Bottom of the lowest band, from local energies, in a hexagonal lattice with space group P3̄m1

A particle in the infinite continuum has H = −∇² + V, where

V = 0.2 C₁ − 0.1 C₂
C₁ = cos x + cos y + cos(x − y)
C₂ = cos(x − z) + cos(y + z) + cos(x − y + z)

The coordinates are the phases bᵢ·r of the cell's reciprocal basis, so ∇² = ∂x² + ∂x∂y + ∂y² + 0.25∂z², with energies in units of ħ²b₁²/2m. Reciprocal vectors G = (h, j, l) have integer entries, and |G|² = h² + hj + j² + 0.25l². Bound the least energy E₀, which is measured from V's mean.

Bounds are rounded outwards (lower ones down, upper ones up). Percentages come from the printed numbers.

Term by term V ≥ −(0.2×3 + 0.1×3) = −0.9, and subdividing the cell proves V ≥ v = −0.601. To improve on E₀ ≥ −0.601, write H = (∇ + ∇S)†·(∇ + ∇S) + ε, with S real and periodic. Here ε = V + ∇²S − |∇S|² is the local energy of exp(−S). The first term is nonnegative and annihilates exp(−S), so min ε ≤ E₀ ≤ max ε (Barta).

Build S from C₁ and C₂. Each symmetrized wave C below has −∇²C = tC, so its coefficient in ∇Cᵢ·∇Cⱼ is that in CᵢCⱼ times (tᵢ + tⱼ − t)/2.

wave | t | size at most
C₁ | 1 | 3
C₂ | 1.25 | 3
C₃ = cos z | 0.25 | 1
C₄ = cos(x + z) + cos(y − z) + cos(x − y − z) | 1.25 | 3
C₅ = cos(x + 2z) + cos(y − 2z) + cos(x − y − 2z) | 2 | 3
C₆ = cos(2x − y) + cos(x − 2y) + cos(x + y) | 3 | 3
C₇ = [cos(2x − y) + cos(x − 2y) + cos(x + y)] cos z | 3.25 | 3
C₈ = cos 2x + cos 2y + cos(2x − 2y) | 4 | 3
C₉ = cos(2x − z) + cos(2y + z) + cos(2x − 2y + z) | 4.25 | 3
C₁₀ = cos(2x − 2z) + cos(2y + 2z) + cos(2x − 2y + 2z) | 5 | 3

C₁² = 3/2 + C₁ + C₆ + (1/2) C₈, so |∇C₁|² = 3/2 + (1/2) C₁ − (1/2) C₆ − (1/2) C₈
C₁C₂ = (3/2) C₃ + C₄ + C₇ + (1/2) C₉, so ∇C₁·∇C₂ = (3/2) C₃ + (1/2) C₄ − (1/2) C₇ − (1/2) C₉
C₂² = 3/2 + C₅ + C₆ + (1/2) C₁₀, so |∇C₂|² = 15/8 + (1/4) C₅ − (1/4) C₆ − (5/8) C₁₀

For S = s₁C₁ + s₂C₂, ε has mean −1.5 s₁² − 1.875 s₂², and its terms include C₁ times 0.2 − s₁ − 0.5 s₁² and C₂ times −0.1 − 1.25 s₂.

The coefficients 0.2 and −0.08 would make ∇²S cancel V. Tuned for a term-by-term estimate, S = 0.18 C₁ − 0.08 C₂ gives
ε = −0.0606 + 0.0038 C₁ + 0.0432 C₃ + 0.0144 C₄ − 0.0016 C₅ + 0.0178 C₆ − 0.0144 C₇ + 0.0162 C₈ − 0.0144 C₉ + 0.004 C₁₀.
The waves add up to at most 0.30300 in size, so E₀ ≥ −0.3636.

Tuned for the true minimum, S = 0.12 C₁ − 0.083 C₂ gives
ε = −0.034516875 + 0.0728 C₁ + 0.00375 C₂ + 0.02988 C₃ + 0.00996 C₄ − 0.00172225 C₅ + 0.00892225 C₆ − 0.00996 C₇ + 0.0072 C₈ − 0.00996 C₉ + 0.004305625 C₁₀.
At (π, π/2, π), ε ≈ −0.1243, and subdivision proves −0.1376 ≤ ε ≤ 0.252 everywhere.

Since min ε is concave in S, it can be maximized numerically, and then proved by subdivision. The listed waves join S in order of their terms' sizes in the last ε above. The shortfall is measured from the upper end of −0.064463 ≤ E₀ ≤ −0.064462, which Ritz's method and a Schur complement give in 796 fully symmetric functions (the ground state is positive, so it has that symmetry).

waves in S | rounded coefficients of C₁, C₂ | E₀ ≥ | relative shortfall | time
C₁ and C₂ | 0.12, −0.083 | −0.1357 | 111% | 66 ms
+ C₃, C₄ | 0.14, −0.075 | −0.1168 | 81% | 0.1 s
+ C₆, C₇, C₉ | 0.16, −0.075 | −0.0850 | 32% | 1.0 s
+ C₅, C₈, C₁₀ | 0.18, −0.079 | −0.0762 | 18% | 2.8 s
+ 10 more from the previous row's ε | 0.18, −0.079 | −0.0666 | 3.3% | 0.8 s
+ 20 more from the previous row's ε | 0.18, −0.079 | −0.06472 | 0.40% | 2.1 s

Add one wave to C₁ and C₂ and optimize again, for six of the eight others. C₃ with a rounded coefficient of 0.094 gives E₀ ≥ −0.1296 (removing 8.6% of the shortfall), C₈ with 0.0016 gives −0.1279 (11%) and C₉ with −0.0028 gives −0.1263 (13%). C₄, C₆ and C₇ each remove little or nothing.

Second-order perturbation theory gives −0.2²×(3/2)/1 − 0.1²×(3/2)/1.25 ≈ −0.07200, which is provably too low, by about 12% of |E₀|.